Ising model on the ruby lattice, with J₁, J₂, J₃, J₅ and J₆

The infinite ruby lattice has sites (−1,−1), (2,−1), (1,1), (3,1), (−1,2), (1,3), repeated with periods (5,0) and (0,5), with metric R² = x² + xy + y². Each site has a spin σ = ±1, and H = Σ J σᵢσⱼ, counting each pair once, with couplings labelled by symmetry class.

class | R² | example | pairs per site
1 | 3 | (2,−1) to (1,1) | 1
2 | 4 | (1,1) to (3,1) | 1
3 | 7 | (4,−1) to (1,1) | 1
5 | 12 | (−1,−1) to (1,1) | 1/2
6 | 13 | (1,1) to (4,2) | 2

Bound the ground-state energy per site, E₀, for (J₁, J₂, J₃, J₅, J₆) = (−4, 2, 3, 1, 1), (20, −3, 9, −11, −5), (12, −6, 11, 12, −11), (−20, 3, −5, 9, 19) and (10, 1, 2, −7, −6).

With spatial averages C = ⟨σᵢσⱼ⟩, the energy per site is E = J₁C₁ + J₂C₂ + J₃C₃ + (1/2)J₅C₅ + 2J₆C₆. An inequality that holds in every state of a small cluster can be averaged over all the cluster's symmetry images. That makes it a linear constraint on these moments in any configuration, periodic or not. Below, a, b, c, … are the values on a cluster's sites, in order, and brackets give the classes of their pairs. Each step adds a constraint that the last optimum violates, and minimizes E again. The steps were picked from a wider search, with the final certificate known.

For (−4, 2, 3, 1, 1), E = −4C₁ + 2C₂ + 3C₃ + (1/2)C₅ + 2C₆. Term by term, E ≥ −23/2 at the moments (C₁, C₂, C₃, C₅, C₆) = (1, −1, −1, −1, −1).
On the triangle a (1,1), b (4,2), c (1,3) [ac in class 2; bc in 3; ab in 6], ⟨(a+b+c)²⟩ = 3 + 2C₂ + 2C₃ + 2C₆ ≥ 1, as the sum is odd, so L₁ = 1 + C₂ + C₃ + C₆ ≥ 0. It was −2 at the last optimum; now linear programming gives E ≥ −15/2 at (1, −1, −1, −1, 1).
On the equilateral triangle a (1,1), b (3,1), c (1,3) [all pairs in class 2], (a+b+c)² ≥ 1 gives L₂ = 1 + 3C₂ ≥ 0. It was −2, but (1, −1/3, −1, −1, 1/3) still reaches −15/2.
On (2,−1), (1,1), (3,1) [ab in 1; bc in 2; ac in 3], (a−b+c)² ≥ 1 gives L₃ = 1 − C₁ − C₂ + C₃ ≥ 0. It was −2/3; now E ≥ −41/6 at (1, −1/3, −1/3, −1, −1/3).
On a (2,−1), b (1,1), c (−1,2), d (−2,1) [ab, bc, cd in 1; da in 5], one of a = b, b = c, c = d, d ≠ a must fail. Their failure rates obey 3(1 − C₁)/2 + (1 + C₅)/2 ≥ 1, or L₄ = 2 − 3C₁ + C₅ ≥ 0. It was −2; now E ≥ −35/6 at (1, −1/3, −1/3, 1, −1/3).
The certificate is E + 35/6 = 2L₁ + (1/3)L₂ + L₃ + (1/2)L₄ + (3/2)(1 − C₁), in which no term is negative. From above, a search of periodic cells suggests σ = −1 only where y ≡ 1, 2, 8, 9 mod 10 (12-site cell). Per cell 0 of 12, 8 of 12, 8 of 12, 0 of 6 and 16 of 24 pairs are antiparallel, which matches the optimum, so E₀ = −35/6.
Relative to the ordering energy (a uniformly random configuration’s energy minus this one’s), 35/6, the gap went 97%, 29%, 29%, 17%, 0, and dropping one constraint reopens it to 29% (L₁), 11% (L₂), 11% (L₃) or 17% (L₄). For general couplings the multipliers are 2J₆ on L₁, (J₂ + J₃ − 4J₆)/3 on L₂, J₃ − 2J₆ on L₃, J₅/2 on L₄ and (4J₆ − 2J₁ − 2J₃ − 3J₅)/2 on (1 − C₁). Varying J₂ alone, the proof holds for J₂ ≥ 1.

For (20, −3, 9, −11, −5), E = 20C₁ − 3C₂ + 9C₃ − (11/2)C₅ − 10C₆. With L₁ to L₄, E ≥ −95/2 at (−1, 1, −1, 1, 1).
On the sites of L₁, (b+c−a)² ≥ 1 gives L₅ = 1 − C₂ + C₃ − C₆ ≥ 0. It was −2; now E ≥ −75/2 at (−1, −1/3, −1/3, 1, 1).
On the sites of L₃, (a+b+c)² ≥ 1 gives L₆ = 1 + C₁ + C₂ + C₃ ≥ 0. It was −2/3; now E ≥ −71/2 at (−1, 0, 0, 1, 1).
On (1,1), (3,1), (−1,2) [ac in 1; ab in 2; bc in 6], (a−b+c)² ≥ 1 gives L₇ = 1 + C₁ − C₂ − C₆ ≥ 0. It was −1; now E ≥ −55/2 at (−1, 1, −1, 1, −1).
On a (2,−1), b (−2,1), c (−1,2), d (1,1) [bc, cd, da in 1; ab in 5], one of a = b, b ≠ c, c ≠ d, d ≠ a must fail. Their failure rates obey (1 − C₅)/2 + 3(1 + C₁)/2 ≥ 1, or L₈ = 2 + 3C₁ − C₅ ≥ 0. It was −2; now E ≥ −145/6 at (−1/3, −1/3, −1/3, 1, 1).
On (1,1), (4,2), (2,4) [bc in 2; ab, ac in 6], (b+c−a)² ≥ 1 gives L₉ = 1 + C₂ − 2C₆ ≥ 0. It was −4/3; now E ≥ −89/4 at (−1/2, 0, −1/2, 1/2, 1/2).
On a (2,−1), b (4,−1), c (1,1), d (3,1), e (1,3) [ac, bd in 1; ab, cd, ce, de in 2; ad, bc in 3; ae, be in 6], ⟨(a+b+c+d−e)²⟩ = 5 + 4C₁ + 4C₃ − 4C₆ ≥ 1, so L₁₀ = 1 + C₁ + C₃ − C₆ ≥ 0. It was −1/2; now E ≥ −39/2 at (−1/3, 1/3, −1/3, 1, 1/3).
The certificate is E + 39/2 = 2L₅ + L₇ + 4L₈ + 7L₁₀ + (3/2)(1 − C₅). Take σ = −1 only at (−1,−1), (1,1), (8,1), (4,2), (2,4), (1,8), with periods (5,5), (−5,10) (18-site cell). Per cell 12 of 18, 6 of 18, 12 of 18, 0 of 9 and 12 of 36 pairs are antiparallel, which matches the optimum, so E₀ = −39/2.
Relative to the ordering energy, 39/2, the gap went 144%, 92%, 82%, 41%, 24%, 14%, 0, and dropping one constraint reopens it to 3.4% (L₅), 1.7% (L₇), 41% (L₈) or 14% (L₁₀). The simpler choice of σ = −1 only where 4x + y ≡ 0, 3, 7 mod 10 (12-site cell) has moments (−1/3, −1/3, −1/3, 1, 1/3), so the certificate's nonzero terms are L₅ = 2/3 and L₇ = 2/3, and it lies 2·(2/3) + 2/3 = 2 above the lower bound.

For (12, −6, 11, 12, −11), E = 12C₁ − 6C₂ + 11C₃ + 6C₅ − 22C₆. With L₁ to L₁₀, E ≥ −25 at (−1/5, 1/5, −1/5, −1, 3/5).
On a (1,6), b (4,2), c (6,−2), d (2,−1), e (−2,1), f (−1,4) [bc, de, fa in 5; ab, cd, ef in 6], one of a = b, b ≠ c, c = d, d ≠ e, e = f, f ≠ a must fail. Their failure rates obey 3(1 − C₆)/2 + 3(1 + C₅)/2 ≥ 1, or L₁₁ = 4 + 3C₅ − 3C₆ ≥ 0. It was −4/5; now E ≥ −117/5 at (−1/5, 1/5, −1/5, −11/15, 3/5).
On (4,−1), (−1,2), (2,4) [all pairs in a further class 7, with R² = 19], (a+b+c)² ≥ 1 gives 1 + 3C₇ ≥ 0. On (−4,1), (1,1), (−1,2) [bc in 1; ac in 6; ab in a further class 8, with R² = 25], (b+c−a)² ≥ 1 gives 1 + C₁ − C₆ − C₈ ≥ 0. On a (1,−2), b (4,−1), c (3,1), d (−1,2), e (1,3) [bc in 1; ce in 2; de in 3; ad in 5; ab, be, cd in 6; ac, bd in 7; ae in 8], ⟨(a−b−c+d+e)²⟩ = 5 + 2C₁ − 2C₂ + 2C₃ + 2C₅ − 6C₆ − 4C₇ + 2C₈ ≥ 1, so 2 + C₁ − C₂ + C₃ + C₅ − 3C₆ − 2C₇ + C₈ ≥ 0. Adding these three with weights 2, 3 and 3 cancels C₇ and C₈ and leaves L₁₂ = 11 + 6C₁ − 3C₂ + 3C₃ + 3C₅ − 12C₆ ≥ 0. It was −4/5; now E ≥ −23 at (−1/3, 1/3, −1/3, −1, 1/3).
The certificate is E + 23 = (5/2)L₅ + 2L₇ + 7L₁₀ + (3/2)L₁₁ + (1/2)L₁₂. Take σ = −1 only where y ≡ 1, 3, 4, 8 mod 10 (12-site cell). Per cell 8 of 12, 4 of 12, 8 of 12, 6 of 6 and 8 of 24 pairs are antiparallel, which matches the optimum, so E₀ = −23.
Relative to the ordering energy, 23, the gap went 8.7%, 1.7%, 0, and dropping one constraint reopens it to 4.8% (L₅), 7.9% (L₁₀), 0.41% (L₁₁) or 1.7% (L₁₂). Dropping just L₇ costs nothing. For general couplings the multipliers are (J₃ − J₁ − J₂)/2 on L₅, (2J₁ − 2J₂ + J₅ + 4J₆)/2 on L₇, (2J₁ + 2J₃ + J₅ + 4J₆)/2 on L₁₀, (J₁ − J₂ + J₃ + 2J₅ + 4J₆)/6 on L₁₁ and (J₂ − J₁ − J₃ − J₅ − 4J₆)/6 on L₁₂. Varying J₂ alone, the proof holds for −9 ≤ J₂ ≤ −4.

For (−20, 3, −5, 9, 19), E = −20C₁ + 3C₂ − 5C₃ + (9/2)C₅ + 38C₆. With L₁ to L₁₂, E ≥ −119/2 at (1, −1/3, 1, 1, −1).
On the sites of L₉, (a+b+c)² ≥ 1 gives L₁₃ = 1 + C₂ + 2C₆ ≥ 0. It was −4/3; now E ≥ −111/2 at (1, 1, 1, 1, −1).
On the sites of L₇, (b+c−a)² ≥ 1 gives L₁₄ = 1 − C₁ − C₂ + C₆ ≥ 0. It was −2; now E ≥ −665/18 at (1/3, 1/9, 1, −1, −5/9).
On the sites of L₃, (b+c−a)² ≥ 1 gives L₁₅ = 1 − C₁ + C₂ − C₃ ≥ 0. It was −2/9; now E ≥ −215/6 at (1/3, 1/9, 7/9, −1, −5/9).
On the sites of L₁, (a+b−c)² ≥ 1 gives L₁₆ = 1 − C₂ − C₃ + C₆ ≥ 0. It was −4/9; now E ≥ −135/4 at (1/2, 0, 1/2, −1/2, −1/2).
On the sites of L₁₀, ⟨(a+b−c−d+e)²⟩ = 5 − 4C₁ − 4C₃ + 4C₆ ≥ 1, so L₁₇ = 1 − C₁ − C₃ + C₆ ≥ 0. It was −1/2; now E ≥ −65/2 at (1/3, 1/9, 1/9, −1, −5/9).
On a (1,−2), b (−1,−1), c (2,−1), d (4,−1), e (−2,1), f (1,1), g (3,1), k (−1,2), l (−4,3), m (1,3), o (−3,4), p (−1,4), add these lines, whose means follow the arrows:
  −(ac + be + dg + lo) − 2(fk + mp) − 3(cf + ek) − 4ab → −18C₁
  2(cd + el) + fg + ko − (gm + op) − 2(fm + kp) → 0, in class 2
  fp + km − (cg + eo) − 2(df + kl) → −4C₃
  2(ak + bf) → 4C₅
  4(cm + ep) + 3(ad + bl + dm + lp) + gp + mo → 22C₆
  ck + ef − (af + bk) → 0, in a further class 4, with R² = 9
  dk + fl − (cp + em) → 0, in class 7
  am + bp + co + eg − 2(al + bd) → 0, in class 8
Over 2¹² states the least sum is −20, so L₁₈ = 10 − 9C₁ − 2C₃ + 2C₅ + 11C₆ ≥ 0. It was −4/3; now E ≥ −663/22 at (1/11, 3/11, 1/11, −1, −7/11).
On a (1,−2), b (−3,−1), c (−1,−1), d (2,−1), e (4,−1), f (−4,1), g (−2,1), k (1,1), l (3,1), m (−1,2), o (−4,3), p (1,3), r (−3,4), s (−1,4), add:
  −(bf + el + gm + km + or + ps) − 2(cg + dk) − 3(ac + ad) → −16C₁
  bc + de + mr + ms − (fo + lp) − 2(go + kp) → −2C₂
  −2(bg + ek) → −4C₃
  2(ck + dg) → 4C₅
  3(bo + co + dp + ep + fr + ls) + 2(ab + ae + gs + kr) + fm + lm → 28C₆
  cm + dm − (ag + ak) → 0, in class 4
  2(fk + gl) − 2(bd + ce) → 0, in class 8
  2op − (br + es) → 0, in a further class 8′, with R² = 25
Over 2¹⁴ states the least sum is −22, so L₁₉ = 11 − 8C₁ − C₂ − 2C₃ + 2C₅ + 14C₆ ≥ 0. It was −12/11; now E ≥ −29 at (1/2, 0, 0, 0, −1/2).
The certificate is E + 29 = (9/2)L₁₃ + (3/8)L₁₄ + (1/2)L₁₇ + (9/8)L₁₈ + (9/8)L₁₉. Take σ = −1 only at (−1,−3), (6,−2), (−3,−1), (1,1), (−1,2), (1,3), (−1,4), (2,4), (4,4), (−2,6), (1,6), (3,6), with periods (10,0), (0,10) (24-site cell). Per cell 6 of 24, 12 of 24, 12 of 24, 6 of 12 and 36 of 48 pairs are antiparallel, which matches the optimum, so E₀ = −29.
Relative to the ordering energy, 29, the gap went 105%, 91%, 27%, 24%, 16%, 12%, 3.9%, 0, and dropping one constraint reopens it to 12% (L₁₃), 0.40% (L₁₄), 0.86% (L₁₇), 2.2% (L₁₈) or 3.9% (L₁₉). As C₂ = (1/2)L₁₃ − (1/4)L₁₄ + (1/4)L₁₈ − (1/4)L₁₉, any configuration within ε of E₀ has −(2/3)ε ≤ C₂ ≤ (2/9)ε.

For (10, 1, 2, −7, −6), E = 10C₁ + C₂ + 2C₃ − (7/2)C₅ − 12C₆. With L₁ to L₁₉, E ≥ −245/18 at (−1/3, 1/9, −1/9, 1, 5/9).
On a (1,−2), b (−1,2), c (3,1), d (4,−1) [cd in 1; ab in 5; bc, da in 6], one of a = b, b = c, c ≠ d, d = a must fail. Their failure rates obey (1 − C₅)/2 + 2(1 − C₆)/2 + (1 + C₁)/2 ≥ 1, or L₂₀ = 2 + C₁ − C₅ − 2C₆ ≥ 0. It was −4/9; now E ≥ −51/4 at (−1/2, 0, 0, 1/2, 1/2).
On a cluster of 18 sites, optimized weights (not listed), checked on all 2¹⁸ states, give L₂₁ = 4 + 4C₁ + C₃ − C₅ − 4C₆ ≥ 0. It was −1/2; now E ≥ −71/6 at (−1/3, −1/3, −1/3, 1, 1/3).
The certificate is E + 71/6 = (5/12)L₈ + L₉ + (1/6)L₁₀ + (5/4)L₂₀ + (11/6)L₂₁. Take σ = −1 only where 4x + y ≡ 0, 3, 7 mod 10 (12-site cell). Per cell 8 of 12, 8 of 12, 8 of 12, 0 of 6 and 8 of 24 pairs are antiparallel, which matches the optimum, so E₀ = −71/6.
Relative to the ordering energy, 71/6, the gap went 15%, 7.7%, 0, and dropping one constraint reopens it to 1.9% (L₈), 5.6% (L₉), 3.8% (L₂₀) or 7.7% (L₂₁). Dropping just L₁₀ costs nothing. As C₃ = −1/3 + (1/6)L₈ + (5/3)L₁₀ + (1/2)L₂₀ − (2/3)L₂₁, any configuration within ε of E₀ has −1/3 − (4/11)ε ≤ C₃ ≤ −1/3 + 10ε.

The searches whose results were kept took 2 s.